Ground-state phase diagram of the 4-state Potts model on the body-centred tetragonal lattice

The infinite body-centred tetragonal lattice consists of the integer points (x, y, z) with all three coordinates even or all odd, with metric R² = x² + y² + 3z². Each site has one of 4 colours s, and H = Σ J δ(sᵢ, sⱼ), counting each pair once, with couplings labelled by symmetry class.

class | R² | example | pairs per site
1 | 4 | (0,0,0) to (2,0,0) | 2
2 | 5 | (0,0,0) to (1,1,1) | 4
3 | 8 | (0,0,0) to (2,2,0) | 2

Bound the ground-state energy per site, E₀, for all real J₁, J₂ and J₃.

With spatial averages P = ⟨δ(sᵢ, sⱼ)⟩, the energy per site is E = 2J₁P₁ + 4J₂P₂ + 2J₃P₃. An inequality that holds in every state of a small cluster can be averaged over all the cluster's symmetry images. That makes it a linear constraint on these moments in any configuration, periodic or not. Below, a, b, c, … are the values on a cluster's sites, in order, and brackets give the classes of their pairs.

On the right triangle a (0,0,0), b (2,0,0), c (0,2,0) [ab, ac in class 1; bc in 3], weights −1, 1, 1 give ⟨Σ N²⟩ = 3 − 4P₁ + 2P₃ ≥ 1, or L₁ = 1 − 2P₁ + P₃ ≥ 0. Here N is the total weight of the sites of one colour, and 4 integers with a given sum have the least Σ N² when as equal as possible.
On the triangle a (0,0,0), b (2,2,0), c (1,1,1) [ac, bc in 2; ab in 3], weights 1, 1, −1 give ⟨Σ N²⟩ = 3 − 4P₂ + 2P₃ ≥ 1, or L₂ = 1 − 2P₂ + P₃ ≥ 0.
On (0,0,0), (2,0,0), (1,1,1) [ab in 1; ac, bc in 2], weights 1, 1, −1 give ⟨Σ N²⟩ = 3 + 2P₁ − 4P₂ ≥ 1, or L₃ = 1 + P₁ − 2P₂ ≥ 0.
On a (0,0,0), b (2,0,0), c (0,2,0), d (2,2,0), e (1,1,1) [ab, ac, bd, cd in 1; ae, be, ce, de in 2; ad, bc in 3], unit weights give ⟨Σ N²⟩ = 5 + 8P₁ + 8P₂ + 4P₃ ≥ 4+1+1+1, or L₄ = −1 + 4P₁ + 4P₂ + 2P₃ ≥ 0.
On the sites of L₄, weights 1, 1, 1, 1, −1 give ⟨Σ N²⟩ = 5 + 8P₁ − 8P₂ + 4P₃ ≥ 1+1+1, or L₅ = 1 + 4P₁ − 4P₂ + 2P₃ ≥ 0.
On the sites of L₄, weights 1, 1, 1, 1, −2 give ⟨Σ N²⟩ = 8 + 8P₁ − 16P₂ + 4P₃ ≥ 1+1, or L₆ = 3 + 4P₁ − 8P₂ + 2P₃ ≥ 0.

These, with the obvious P₁ ≥ 0, P₂ ≥ 0, P₃ ≥ 0 and 1 − P₃ ≥ 0, enclose a polytope with 12 vertices. As E is linear, its least value at a vertex bounds E₀ from below.

vertex | k with Lₖ = 0 | P₁ | P₂ | P₃ | E
I | 1, 2, 3 | 1 | 1 | 1 | 2J₁ + 4J₂ + 2J₃
II | 1 | 1 | 0 | 1 | 2J₁ + 2J₃
III | 1, 2 | 1/2 | 1/2 | 0 | J₁ + 2J₂
IV | 3 | 0 | 1/2 | 1 | 2J₂ + 2J₃
V | 1 | 1/2 | 0 | 0 | J₁
VI | 3, 5, 6 | 0 | 1/2 | 1/2 | 2J₂ + J₃
VII | 2, 3, 6 | 1/2 | 3/4 | 1/2 | J₁ + 3J₂ + J₃
VIII | 4, 5 | 0 | 1/4 | 0 | J₂
IX | – | 0 | 0 | 1 | 2J₃
X | 4 | 0 | 0 | 1/2 | J₃
XI | 4 | 1/4 | 0 | 0 | J₁/2
XII | 2, 5, 6 | 1/4 | 1/2 | 0 | (J₁ + 4J₂)/2

Periodic structures realize these:
I: colour 1 everywhere.
II: colour 1 where x ≡ 0 mod 2; otherwise colour 2 (2-site cell).
III: colour 1 where x − z ≡ 0 mod 4; otherwise colour 2 (2-site cell).
IV: colour 1 where x − y ≡ 0 mod 4; otherwise colour 2 (2-site cell).
V: colour 1 where y ≡ 0 mod 3; colour 2 for 2; otherwise colour 3 (3-site cell).
VI: colour 1 where x − y ≡ 0 mod 3; colour 2 for 2; otherwise colour 3 (3-site cell).
VII: colour 1 where x − y ≡ 0, 2 mod 8; otherwise colour 2 (4-site cell).
VIII: colour 1 at (0,0,0); colour 2 at (0,2,0); colour 3 at (2,0,0); otherwise colour 4, with periods (1,1,1), (3,−1,−1), (−1,3,−1) (4-site cell).
IX: colour 1 where x + y + z ≡ 0 mod 4; colour 2 for 1; colour 3 for 3; otherwise colour 4 (4-site cell).
X: colour 1 where 3x − y ≡ 0 mod 8; colour 2 for 6; colour 3 for 2; otherwise colour 4 (4-site cell).
XI: colour 1 where 3x − y ≡ 0, 6 mod 16; colour 2 for 8, 14; colour 3 for 2, 12; otherwise colour 4 (8-site cell).
XII: colour 1 where 5x − y ≡ 0, 2, 6, 20 mod 24; colour 2 for 12, 16, 18, 22; otherwise colour 3 (12-site cell).

As all 12 are realized, the bound is always exact. A realized vertex is a ground state wherever no adjacent vertex (in brackets) is lower, for example:
VI: J₃ ≥ 0 (IV), J₁ + J₂ ≥ 0 (VII), J₂ + J₃ ≤ 0 (VIII), J₁ ≥ 2J₃ (XII).
VII: J₁ + J₂ + J₃ ≥ 0 (I), J₁ + J₂ ≤ 0 (VI), J₁ + 2J₂ + 2J₃ ≤ 0 (XII).
VIII: J₂ + J₃ ≥ 0 (VI), J₃ ≥ J₂ (X), J₁ ≥ 2J₂ (XI), J₁ + 2J₂ ≥ 0 (XII).
IX: J₁ ≥ 0 (II), J₂ ≥ 0 (IV), J₃ ≤ 0 (X).
X: J₂ ≥ J₃ (VIII), J₃ ≥ 0 (IX), J₁ ≥ 2J₃ (XI).
XI: J₁ ≥ 0 (V), 2J₂ ≥ J₁ (VIII), 2J₃ ≥ J₁ (X).
XII: J₁ ≥ 0 (III), 2J₃ ≥ J₁ (VI), J₁ + 2J₂ + 2J₃ ≥ 0 (VII), J₁ + 2J₂ ≤ 0 (VIII).

The last table starts from the box in which each moment has its own range, and admits the Lₖ by cluster size. It counts the region's vertices and those that a structure realizes. The searches whose results were kept took 0.3 s.

inequalities | vertices | realized | relative volume
none | 8 | 3 | 2.06
up to 3 sites | 8 | 6 | 1.03
up to 5 sites | 12 | 12 | 1.00